Delsarte–Yudin and Cohn–Woo three-point bounds for 27 particles on the sphere S¹² with the Gaussian core exp(−1.5r²)

N = 27 classical particles lie on the unit sphere in ℝ¹³, and r is the chord between two. The energy E sums exp(−1.5r²) over all 351 pairs, and E₀ is its minimum.

Bounds are rounded outwards (lower ones down, upper ones up). The percentages that pairs and triples leave or close come from the printed bounds.

With t = x·y = 1 − r²/2, a pair has f(t) = exp(3t − 3). The zonal polynomials of S¹² are P₁ = t, P₂ = (13t² − 1)/12, P₃ = (5t³ − t)/4, P₄ = (85t⁴ − 30t² + 1)/56, … By the addition theorem, each structure factor S_k = 1 + (2/27) Σ_pairs P_k(t) is a sum of squares. For h = Σ c_k P_k,
E = 364.5 c₀ − 13.5 h(1) + Σ_pairs (f − h) + 13.5 Σ_(k≥1) c_k S_k,
so E₀ ≥ 364.5 c₀ − 13.5 h(1) if h ≤ f and c₁, c₂, … ≥ 0.

Where should h touch f? The uniform moments are ⟨t^j⟩ = 0, 1/13, 0, 1/65, … If S₁ to S_m vanished, a particle's 26 partners would have Σ t^j = 27⟨t^j⟩ − 1 = −1, 14/13, −1, −38/65, … up to j = m. Rule m, the Gauss or Radau quadrature for these sums, puts w partners at each root t of a polynomial. As f's derivatives are nonnegative, its Hermite interpolant there is an h ≤ f. Each has c_k ≥ 0, and proves E₀ ≥ 13.5 Σ w f. The last column is the rule's own 1 + Σ w P_(m+1)(t), which no real configuration can make negative. All entries are calculated from the unrounded t and w.
m | polynomial | t (w) | f(t) | lower bound | S_(m+1)
1 | 26t + 1 | −1/26 (26) | 0.04436 | 15.57 | −1.1
2 | (t + 1)(325t − 1) | −1 (1.08), 0.003 (24.92) | 0.002479, 0.05025 | 16.942 | −0.096
3 | 169t² + 156t − 1 | −0.929 (1.25), 0.006 (24.75) | 0.003063, 0.05075 | 17.0104 | 2.3
At m = 4, the rule has a root outside (−1, 1). Rule 3 has S₅ = 0.26, S₆ = 1.5, S₇ = 0.44, S₈ = 1.5, S₉ = 0.63, and nothing negative up to k = 16, so by duality those degrees add nothing.

For an explicit h of degree 3, round the nodes to −0.9, −0.9, 0, 0 (doubled where h is tangent). Calculated unrounded and shown to 6 decimals, f's divided differences are
order 0: 0.003346, 0.003346, 0.049787, 0.049787
order 1: 0.010038, 0.051601, 0.149361
order 2: 0.046181, 0.108622
order 3: 0.069379
h = 0.003346 + 0.010038(t + 0.9) + 0.046181(t + 0.9)² + 0.069379(t + 0.9)²t
= 0.049787 + 0.149361t + 0.171063t² + 0.069379t³
= 0.062946 + 0.163237 P₁ + 0.157904 P₂ + 0.055503 P₃.
Here f − h = (t + 0.9)²t² f⁽⁴⁾(ξ)/24 ≥ 0, h(1) = 0.43959 and E₀ ≥ 17.009.

Could real particles follow rule 3? Call its shells A, B. The polynomials ℓ_a = Σ ℓ_ak P_k that are 1 on shell a and 0 on the others are 0.0068 − 1.0686 P₁, 0.9932 + 1.0686 P₁. Sums of their products would be uniform averages, so a pair in shell c, at t, would carry 27 Σ ℓ_ak ℓ_bk P_k(t)/n_k − ℓ_a(1)δ_bc − ℓ_b(1)δ_ac triangles with the other sides a and b, where n_k = 1, 13 counts harmonics. The table uses the unrounded t and ℓ.
ab on c | Gram determinant | count
AA on A | −3.197 | −0.079
AB on A | −0.717 | 0.325
BB on A | 0.136 | 24.43
AA on B | −0.717 | 0.016
AB on B | 0.136 | 1.229
BB on B | 1 | 22.525
The count is negative for AA on A. The count is positive, although a negative determinant forbids the triangle, for AB on A and AA on B. About one particle, each of its B partners would see others at azimuthal cosines −0.93 (×1.229), 0.006 (×22.525), so (from the unrounded values) their structure factors on S¹¹ would start 0, 0, 0.02, 2.31, 0.28, 1.47.

For three distinct particles x, y, z let u = x·y, v = x·z, p = y·z − uv and q = (1 − u²)(1 − v²). The zonal polynomials of the azimuths about x become Q₀ = 1, Q₁ = p, Q₂ = (12p² − q)/11, Q₃ = (14p³ − 3pq)/11, Q₄ = (224p⁴ − 84p²q + 3q²)/143, Q₅ = (288p⁵ − 160p³q + 15pq²)/143, … Averaged over triples, M_k[i, j] = 25⟨u^i v^j Q_k⟩ + ⟨u^(i+j) (1 − u²)^k⟩ is positive semidefinite, by the same addition theorem, and the Gram determinant requires q ≥ p². A semidefinite program adds this up to total degree D, and interval arithmetic verifies its bound.
D | moments | nearest shells t (w) with w > 0.06, uncertified | lower bound | seconds
6 | 22 | −1 (0.6), −0.85 (0.7), 0.01 (24.7) | 17.0289 | 0.5
8 | 40 | −1 (0.7), −0.86 (0.4), −0.14 (2), 0.02 (22.9) | 17.0596 | 0.2
10 | 66 | −1 (0.9), −0.8 (0.2), −0.39 (0.1), −0.004 (23.4), 0.16 (1.3) | 17.0673 | 0.5
12 | 101 | −1 (0.8), −0.8 (0.3), 0.0001 (24.5), 0.3 (0.3) | 17.0700 | 1.4
14 | 146 | −1 (0.8), −0.81 (0.3), 0 (24.5), 0.31 (0.3) | no gain | 12
16 | 203 | −1 (0.8), −0.81 (0.3), 0 (24.5), 0.31 (0.3) | no gain | 27

The best of 1000 numerical descents has, numerically, 2 kinds of site (22 + 5). Its pairs lie at t = −1 (×11), −0.809 (×5), 0 (×330), 0.309 (×5), where f = 0.002479, 0.004396, 0.04979, 0.1258 (at the unrounded t). Its verified energy gives 17.0700 ≤ E₀ ≤ 17.1081. Random positions average 24.517, so the correlation energy (the amount that the upper bound saves) is 7.409. Pairs alone leave 1.3% of the correlation energy. Triples close 18.9% of that at D = 6, 50.4% at D = 8, 58.2% at D = 10, 61.0% at D = 12, 61.0% at D = 14 and 61.0% at D = 16, leaving 0.51%.

At D = 8 the gain over pairs (uncertified) falls to 93% without q ≥ p², 62% without M₀, 38% without M₁ and 58% without M₂. It stays above 95% without any one of M₃ and M₄. At D = 14, S₁ to S₅ are 0, 0.0029, 0, 2.4, 0.096 in the relaxed optimum (where 0 means under 10⁻⁴) and 0, 0.017, 0, 2.4, 0.11 in the trial. On the trial, the certificate's slack comes from M₂ (over 99%) and smaller terms (under 1%).